A hexagon in the magnetic field B = 0.6

The vertices are (0, 0), (7, 1), (9, 4), (7, 7), (2, 7) and (1, 6). Bound the lowest eigenvalue λ₁ of the continuum (−i∇ − A)², with curl A = B and hard walls.

Bounds, including that on |A|, are rounded outwards (lower ones down, upper ones up). Percentages come from the printed bounds.

The flux is 0.6×47/2π = 4.49 quanta. Take A = B(0.1x − 0.5y + 1.5, 0.5x − 0.1y − 1.8).

corner | A/B | squared
(0, 0) | (1.5, −1.8) | 5.49
(7, 1) | (1.7, 1.6) | 5.45
(9, 4) | (0.4, 2.3) | 5.45
(7, 7) | (−1.3, 1) | 2.69
(2, 7) | (−1.8, −1.5) | 5.49
(1, 6) | (−1.4, −1.9) | 5.57

So |A| ≤ 2.37B, and by the triangle inequality no √λₙ moves faster than 2.37 per unit of B. If the bound so carried for level n exceeds Ritz value n − 1, Lehmann–Goerisch restores tight lower bounds below n. Each step thus spends at least one level. At B = 0, where Lehmann–Goerisch starts the chain from Liu's bound on a higher level, 0.42118 ≤ λ₁ ≤ 0.42120. Each row carries one bound to the next field, checks it against the Ritz value below it, and encloses λ₁ there.

at the old B | new B | carried bound | Ritz | λ₁
λ₃₃ ≥ 10.60 | 0.005 | (√10.60 − 0.01185)² ≥ 10.52 | λ₃₂ ≤ 10.36 | 0.4212 to 0.4213
λ₃₀ ≥ 9.578 | 0.01 | (√9.578 − 0.01185)² ≥ 9.504 | λ₂₉ ≤ 9.047 | 0.4212 to 0.4213
λ₂₅ ≥ 8.389 | 0.02 | (√8.389 − 0.0237)² ≥ 8.252 | λ₂₄ ≤ 7.923 | 0.4214 to 0.4215
λ₂₄ ≥ 7.847 | 0.045 | (√7.847 − 0.05925)² ≥ 7.518 | λ₂₃ ≤ 7.324 | 0.4226 to 0.4228
λ₂₃ ≥ 7.278 | 0.05 | (√7.278 − 0.01185)² ≥ 7.214 | λ₂₂ ≤ 7.117 | 0.4230 to 0.4231
λ₂₂ ≥ 7.010 | 0.055 | (√7.010 − 0.01185)² ≥ 6.947 | λ₂₁ ≤ 6.814 | 0.4234 to 0.4235
λ₂₁ ≥ 6.736 | 0.06 | (√6.736 − 0.01185)² ≥ 6.674 | λ₂₀ ≤ 6.587 | 0.4238 to 0.4239
λ₁₉ ≥ 6.435 | 0.075 | (√6.435 − 0.03555)² ≥ 6.255 | λ₁₈ ≤ 6.135 | 0.4253 to 0.4254
λ₁₈ ≥ 6.097 | 0.095 | (√6.097 − 0.0474)² ≥ 5.865 | λ₁₇ ≤ 5.778 | 0.4279 to 0.4280
λ₁₇ ≥ 5.737 | 0.13 | (√5.737 − 0.08295)² ≥ 5.346 | λ₁₆ ≤ 5.281 | 0.4337 to 0.4338
λ₁₆ ≥ 5.245 | 0.145 | (√5.245 − 0.03555)² ≥ 5.083 | λ₁₅ ≤ 4.998 | 0.4368 to 0.4369
λ₁₅ ≥ 4.975 | 0.155 | (√4.975 − 0.0237)² ≥ 4.869 | λ₁₄ ≤ 4.798 | 0.4390 to 0.4391
λ₁₄ ≥ 4.773 | 0.17 | (√4.773 − 0.03555)² ≥ 4.618 | λ₁₃ ≤ 4.571 | 0.4426 to 0.4427
λ₁₃ ≥ 4.547 | 0.2 | (√4.547 − 0.0711)² ≥ 4.248 | λ₁₂ ≤ 4.206 | 0.4507 to 0.4509
λ₁₂ ≥ 4.187 | 0.23 | (√4.187 − 0.0711)² ≥ 3.901 | λ₁₁ ≤ 3.886 | 0.4602 to 0.4603
λ₁₁ ≥ 3.846 | 0.265 | (√3.846 − 0.08295)² ≥ 3.527 | λ₁₀ ≤ 3.507 | 0.4727 to 0.4728
λ₁₀ ≥ 3.482 | 0.29 | (√3.482 − 0.05925)² ≥ 3.264 | λ₉ ≤ 3.246 | 0.4827 to 0.4828
λ₉ ≥ 3.216 | 0.325 | (√3.216 − 0.08295)² ≥ 2.925 | λ₈ ≤ 2.873 | 0.4980 to 0.4981
λ₈ ≥ 2.868 | 0.35 | (√2.868 − 0.05925)² ≥ 2.670 | λ₇ ≤ 2.652 | 0.5099 to 0.5100
λ₇ ≥ 2.639 | 0.395 | (√2.639 − 0.10665)² ≥ 2.303 | λ₆ ≤ 2.276 | 0.5332 to 0.5333
λ₆ ≥ 2.267 | 0.45 | (√2.267 − 0.13035)² ≥ 1.891 | λ₅ ≤ 1.866 | 0.5648 to 0.5649
λ₅ ≥ 1.863 | 0.475 | (√1.863 − 0.05925)² ≥ 1.704 | λ₄ ≤ 1.685 | 0.5802 to 0.5803
λ₄ ≥ 1.678 | 0.56 | (√1.678 − 0.20145)² ≥ 1.196 | λ₃ ≤ 1.179 | 0.6374 to 0.6375
λ₃ ≥ 1.176 | 0.6 | (√1.176 − 0.0948)² ≥ 0.9793 | λ₂ ≤ 0.8488 | 0.666610 to 0.666627

After 24 steps with 546 quintic functions (6.8 s), 0.666610 ≤ λ₁ ≤ 0.666627, a width of 0.0069% of the magnetic shift, which is about 0.666627 − 0.42118 = 0.245447. Also 0.8486 ≤ λ₂ ≤ 0.8488. The Landau bound λ₁ ≥ B reaches 90% of λ₁, and the diamagnetic bound, which is the field-free 0.42118, reaches 63%. Uncertified, the field-free state has the position covariance C ≈ [1.87, 0.15; 0.15, 1.31], so its shift B² det C/tr C ≈ 0.275 in the best linear gauge is 1.12 times the true one.